Intermediate Hamiltonians for a stretched-exponential well

In the continuum in three dimensions, H = −∇² + V(r) (ħ = 1, mass ½), with V(r) = −e^(−√r). Bound the lowest level E with ℓ = 0 and with ℓ = 1, by splitting off a solvable Coulomb Hamiltonian H₀ and projecting the rest on N functions. Errors, in brackets, are relative to the binding energy.

Bounds are rounded outwards (lower ones down, upper ones up), and the Sturmians' κ and Z in the safe direction. Errors come from the printed numbers.

Write H = H₀ + W with W > 0. By Cauchy–Schwarz, W ≥ Σ|i⟩(B⁻¹)ᵢⱼ⟨j| for any N functions, where Bᵢⱼ = ⟨i|1/W|j⟩. Bazley takes H₀'s lowest eigenstates, so the levels are bounded below by those of an N×N matrix, but capped at the first level of H₀ that is left out. Ritz's upper bound uses ⟨i|W|j⟩ in place of B⁻¹. Integrals and eigenvalues are enclosed in interval arithmetic, and errors are measured from the middle of a validated node count's interval. The tables give that matrix's lowest eigenvalue, the cap, and the resulting bounds.

For ℓ = 0, −0.05797746 < E < −0.05797745, and the next level is between −0.003343 and −0.003342. The base potential −0.58/r leaves W = 0.58/r − e^(−√r). H₀'s levels begin −0.0841, −0.021025 and −841/90000, and its first two reduced radial functions are r e^(−29r/100) and (1 − 29r/200)r e^(−29r/200). In the first, ⟨1/W⟩ ≈ 72.9180, whose inverse 0.0137140 replaces ⟨W⟩ ≈ 0.0314703. For N = 2, with normalized functions, B ≈ [[72.9180, 0.845363], [0.845363, 60.3666]] and B⁻¹ ≈ [[0.0137163, −0.000192080], [−0.000192080, 0.0165681]].
N | matrix's lowest | cap | lower | Ritz | lower, next level
1 | −0.07039 | −0.021025 | −0.0704 (21%) | −0.0526 (9.3%) | −0.0211 (531%)
2 | −0.07038 | −841/90000 | −0.0704 (21%) | −0.0532 (8.2%) | −0.00935 (180%)
3 | −0.07038 | −0.00525625 | −0.0704 (21%) | −0.0534 (7.9%) | −0.00526 (57%)
4 | −0.07038 | −0.003364 | −0.0704 (21%) | −0.0534 (7.9%) | −0.00453 (36%)
6 | −0.07038 | −0.00171633 | −0.0704 (21%) | −0.0535 (7.7%) | −0.00453 (36%)

The deeper base −3.4/r, tuned for N = 6, has the levels −2.89, −0.7225 and −289/900. In its lowest state, ⟨1/W⟩ ≈ 0.291776, whose inverse 3.42729 replaces ⟨W⟩ ≈ 5.35980. For N = 2, with normalized functions, B ≈ [[0.2917760, −0.1159471], [−0.1159471, 1.227567]] and B⁻¹ ≈ [[3.56094, 0.336341], [0.336341, 0.846388]].
N | matrix's lowest | cap | lower | Ritz | lower, next level
1 | 0.5373 | −0.7225 | −0.723 (1150%) | 2.47 (4360%) | −0.723 (21500%)
2 | −0.03611 | −289/900 | −0.322 (455%) | −0.0003 (99%) | −0.322 (9530%)
3 | −0.06189 | −0.180625 | −0.181 (212%) | −0.0545 (6.0%) | −0.181 (5320%)
4 | −0.06220 | −0.1156 | −0.1156 (99%) | −0.0555 (4.3%) | −0.116 (3370%)
6 | −0.062204 | −289/4900 | −0.0623 (7.5%) | −0.0555 (4.3%) | −0.0590 (1670%)
The cap sets the lower bound on E at N = 1, 2, 3 and 4.

Bound Coulomb states are not complete, but the Sturmians Sₙ, which are r e^(−κr) times Laguerre polynomials orthonormal in the weight 1/r, are. With a base −Z/r, they make H₀ + κ² diagonal, with entries 2κ(n + 1) − Z for n = 0, 1, …. Projecting W on Sₙ/r then proves E ≥ −κ² if that diagonal plus B⁻¹ is positive, and no omitted entry is negative. Any Z ≥ 0.55 keeps W positive, and Z is taken about as large as the omitted entries allow. The Ritz column uses its own κ, at which −κ² is its result. For N = 1, κ = 0.2436 and Z = 0.97 give the entries −0.4828 and 0.0044, and B⁻¹ ≈ 0.482908 lifts the first to 0.00011. For N = 2, κ = 0.24133 and Z = 1.44 give the entries −0.95734, −0.47468 and 0.00798. Then B ≈ [[1.0445236, −0.0064854193], [−0.0064854193, 0.95930178]], and the sum [[0.00007444, 0.006473], [0.006473, 0.5678]] has determinant 3.7×10⁻⁷.
N | κ | Z | lower | Sturmian Ritz | time
1 | 0.2436 | 0.97 | −0.0594 (2.5%) | −0.0568 (2.0%) | 60 ms
2 | 0.24133 | 1.44 | −0.05825 (0.47%) | −0.0568 (2.0%) | 0.1 s
3 | 0.24091 | 1.9 | −0.058038 (0.10%) | −0.05755 (0.74%) | 0.2 s
4 | 0.240809 | 2.4 | −0.057989 (0.020%) | −0.05785 (0.22%) | 0.3 s
6 | 0.2407874 | 3.3 | −0.0579786 (0.0020%) | −0.0579677 (0.017%) | 0.6 s
From below, one Sturmian beats the best result with six bound states.

For ℓ = 1, −0.00479974 < E < −0.00479973. With the base −0.58/r, H₀'s levels begin −0.021025, −841/90000 and about −0.00525625, and its first two reduced radial functions are r²e^(−29r/200) and (1 − 29r/600)r²e^(−29r/300). In the first, ⟨1/W⟩ ≈ 62.6466, whose inverse 0.0159626 replaces ⟨W⟩ ≈ 0.0163216. For N = 2, with normalized functions, B ≈ [[62.6466, −2.00151], [−2.00151, 87.2480]] and B⁻¹ ≈ [[0.0159743, 0.000366457], [0.000366457, 0.0114700]].
N | matrix's lowest | cap | lower | Ritz
1 | −0.005062 | −841/90000 | −0.00935 (95%) | −0.004703 (2.0%)
2 | −0.005069 | −0.00525625 | −0.00526 (9.6%) | −0.004735 (1.3%)
3 | −0.005069 | −0.003364 | −0.00507 (5.6%) | −0.004736 (1.3%)
4 | −0.005069 | −0.00233611 | −0.00507 (5.6%) | −0.004737 (1.3%)
6 | −0.005069 | −0.00131406 | −0.00507 (5.6%) | −0.004738 (1.3%)
The cap sets the lower bound on E at N = 1 and 2.

The deeper base −0.63/r, tuned for N = 6, has the levels −0.02480625, −0.011025 and about −0.00620156. In its lowest state, ⟨1/W⟩ ≈ 50.0398, whose inverse 0.0199841 replaces ⟨W⟩ ≈ 0.0201890. For N = 2, with normalized functions, B ≈ [[50.0398, −3.70474], [−3.70474, 73.7084]] and B⁻¹ ≈ [[0.0200587, 0.00100819], [0.00100819, 0.0136176]].
N | matrix's lowest | cap | lower | Ritz
1 | −0.0048222 | −0.011025 | −0.01103 (130%) | −0.00461 (4.0%)
2 | −0.0048835 | −0.00620156 | −0.00621 (29%) | −0.004788 (0.24%)
3 | −0.0048836 | −0.003969 | −0.004884 (1.8%) | −0.004789 (0.22%)
4 | −0.0048835 | −0.00275625 | −0.004884 (1.8%) | −0.0047898 (0.21%)
6 | −0.0048835 | −0.00155039 | −0.004884 (1.8%) | −0.0047899 (0.20%)
The cap sets the lower bound on E at N = 1 and 2.

With Sturmians, the entries are 2κ(n + 2) − Z. For N = 1, κ = 0.0967 and Z = 0.58 give the entries −0.1932 and 0.0002, and B⁻¹ ≈ 0.234283 lifts the first to 0.041. For N = 2, κ = 0.0767 and Z = 0.611 give the entries −0.3042, −0.1508 and 0.0026. Then B ≈ [[2.914560, 1.127742], [1.127742, 3.199924]], and the sum [[0.0930806, −0.140013], [−0.140013, 0.211052]] has determinant 0.000041.
N | κ | Z | lower | Sturmian Ritz | time
1 | 0.0967 | 0.58 | −0.00936 (95%) | none found | 50 ms
2 | 0.0767 | 0.611 | −0.00589 (23%) | none found | 0.1 s
3 | 0.0715 | 0.71 | −0.00512 (6.7%) | none found | 0.2 s
4 | 0.06995 | 0.83 | −0.004894 (2.0%) | −0.00409 (15%) | 0.4 s
6 | 0.06939 | 1.11 | −0.004815 (0.32%) | −0.004738 (1.3%) | 0.6 s
From below, six Sturmians beat the best result with six bound states.